The third gap of the optical superlattice −0.6 cos 2x + 1.5 cos 4x + 1.5 cos 6x

An atom on the infinite line has H = −d²/dx² + V with V = −0.6 cos 2x + 1.5 cos 4x + 1.5 cos 6x, of period π, in recoil units. Bound the gap between bands 3 and 4.

Bounds are rounded outwards (lower ones down, upper ones up). Percentages, and bounds on the gap for this V, come from the printed numbers.

V is even, so by Floquet theory gap n lies between the levels aₙ and bₙ that grow out of cos nx and sin nx. Here they are a₃ and b₃, of antiperiod π. Subdividing the period proves V ≥ v = −2.68, against −3.6 from the amplitudes alone.

a₃ is the second level among cos x, cos 3x, cos 5x, …, where
V cos x = −0.3 cos x + 0.45 cos 3x + 1.5 cos 5x + 0.75 cos 7x
V cos 3x = 0.45 cos x + 0.75 cos 3x − 0.3 cos 5x + 0.75 cos 7x + 0.75 cos 9x
V cos 5x = 1.5 cos x − 0.3 cos 3x − 0.3 cos 7x + 0.75 cos 9x + 0.75 cos 11x
Twice the mean of f(H − E)g, for f and g up to cos 5x, is the matrix

  [0.7 − E, 0.45, 1.5]
  [0.45, 9.75 − E, −0.3]
  [1.5, −0.3, 25 − E]

At E = 9.77 its pivots in Gaussian elimination (exact in sign) are −9.07, 0.00233 and −6.40. As two are negative, min–max gives a₃ < 9.77. On the omitted waves H − E ≥ q² + v − E, where q ≥ 7 is the wave number. So the Schur complement is at least the matrix minus Σ uuᵀ/(q² + v − E), with u each wave's column of couplings. For the lower bound take E = 9.743:

omitted | u | denominator
cos 7x | (0.75, 0.75, −0.3) | 49 − 2.68 − 9.743 = 36.577
cos 9x | (0, 0.75, 0.75) | 81 − 2.68 − 9.743 = 68.577
cos 11x | (0, 0, 0.75) | 121 − 2.68 − 9.743 = 108.577

The entries that change are
(1, 1): −9.043 − 0.5625/36.577 ≈ −9.05838
(1, 2): 0.45 − 0.5625/36.577 ≈ 0.43462
(1, 3): 1.5 + 0.225/36.577 ≈ 1.50615
(2, 2): 0.007 − 0.5625/36.577 − 0.5625/68.577 ≈ −0.01658
(2, 3): −0.3 + 0.225/36.577 − 0.5625/68.577 ≈ −0.30205
(3, 3): 15.257 − 0.09/36.577 − 0.5625/68.577 − 0.5625/108.577 ≈ 15.24116

The pivots become −9.06, 0.00427 and 3.13. As only one is negative, a₃ ≥ 9.743.

b₃ is the second level among sin x, sin 3x, sin 5x, …, where
V sin x = 0.3 sin x − 1.05 sin 3x + 0.75 sin 7x
V sin 3x = −1.05 sin x − 0.75 sin 3x − 0.3 sin 5x + 0.75 sin 7x + 0.75 sin 9x
V sin 5x = −0.3 sin 3x − 0.3 sin 7x + 0.75 sin 9x + 0.75 sin 11x
Up to sin 5x the matrix is

  [1.3 − E, −1.05, 0]
  [−1.05, 8.25 − E, −0.3]
  [0, −0.3, 25 − E]

At E = 8.4 its pivots are −7.10, 0.00528 and −0.440. As two are negative, b₃ < 8.4. For the lower bound take E = 8.381:

omitted | u | denominator
sin 7x | (0.75, 0.75, −0.3) | 49 − 2.68 − 8.381 = 37.939
sin 9x | (0, 0.75, 0.75) | 81 − 2.68 − 8.381 = 69.939
sin 11x | (0, 0, 0.75) | 121 − 2.68 − 8.381 = 109.939

The entries that change are
(1, 1): −7.081 − 0.5625/37.939 ≈ −7.09583
(1, 2): −1.05 − 0.5625/37.939 ≈ −1.06483
(1, 3): 0 + 0.225/37.939 ≈ 0.00593
(2, 2): −0.131 − 0.5625/37.939 − 0.5625/69.939 ≈ −0.15387
(2, 3): −0.3 + 0.225/37.939 − 0.5625/69.939 ≈ −0.30211
(3, 3): 16.619 − 0.09/37.939 − 0.5625/69.939 − 0.5625/109.939 ≈ 16.60347

The pivots become −7.10, 0.00592 and 1.10. As only one is negative, b₃ ≥ 8.381.

So 1.343 ≤ a₃ − b₃ ≤ 1.389. With other numbers of waves in each sector:

waves | b₃ | a₃ | uncertainty/gap | time
2 | [8.380, 8.406] | [9.743, 9.773] | 4.1% | 2 ms
3 | [8.381, 8.400] | [9.743, 9.770] | 3.4% | 2 ms
4 | [8.3819, 8.3903] | [9.7448, 9.7535] | 1.3% | 2 ms
5 | [8.3822662, 8.3822692] | [9.7451885, 9.7451923] | 0.00050% | 2 ms

The gap therefore lies in [1.3629193, 1.3629261]. Against a₃ ≈ 9.74519, the upper bound from three waves, 9.76905, is 0.02386 too high and the lower one, 9.74386, is 0.00133 too low. Using the smallest denominator throughout would leave it 0.00870 too low. Aronszajn's projection of V − v on the same waves leaves it 0.00108 too low.

Perturbatively, a₃ − b₃ is about twice the amplitude for scattering from wave number −3 to 3. Keeping only forward steps:
−3 → −1 → 1 → 3: (−0.3)×(−0.3)×(−0.3)/(8×8) ≈ −0.000422
−3 → −1 → 3: (−0.3)×0.75/8 ≈ −0.0281
−3 → 1 → 3: 0.75×(−0.3)/8 ≈ −0.0281
−3 → 3: 0.75
Twice their sum is about 1.39, which is 1.02 times the true value.

Changing one amplitude:

amplitude of cos 6x | a₃ − b₃
−1.5 | [−1.59, −1.58]
0 | [−0.111, −0.110]
0.75 | [0.626, 0.627]
1.5 | [1.36, 1.37]
3 | [2.83, 2.84]
4.5 | [4.29, 4.30]

The change of sign proves that gap 3 closes for some amplitude between 0 and 0.75.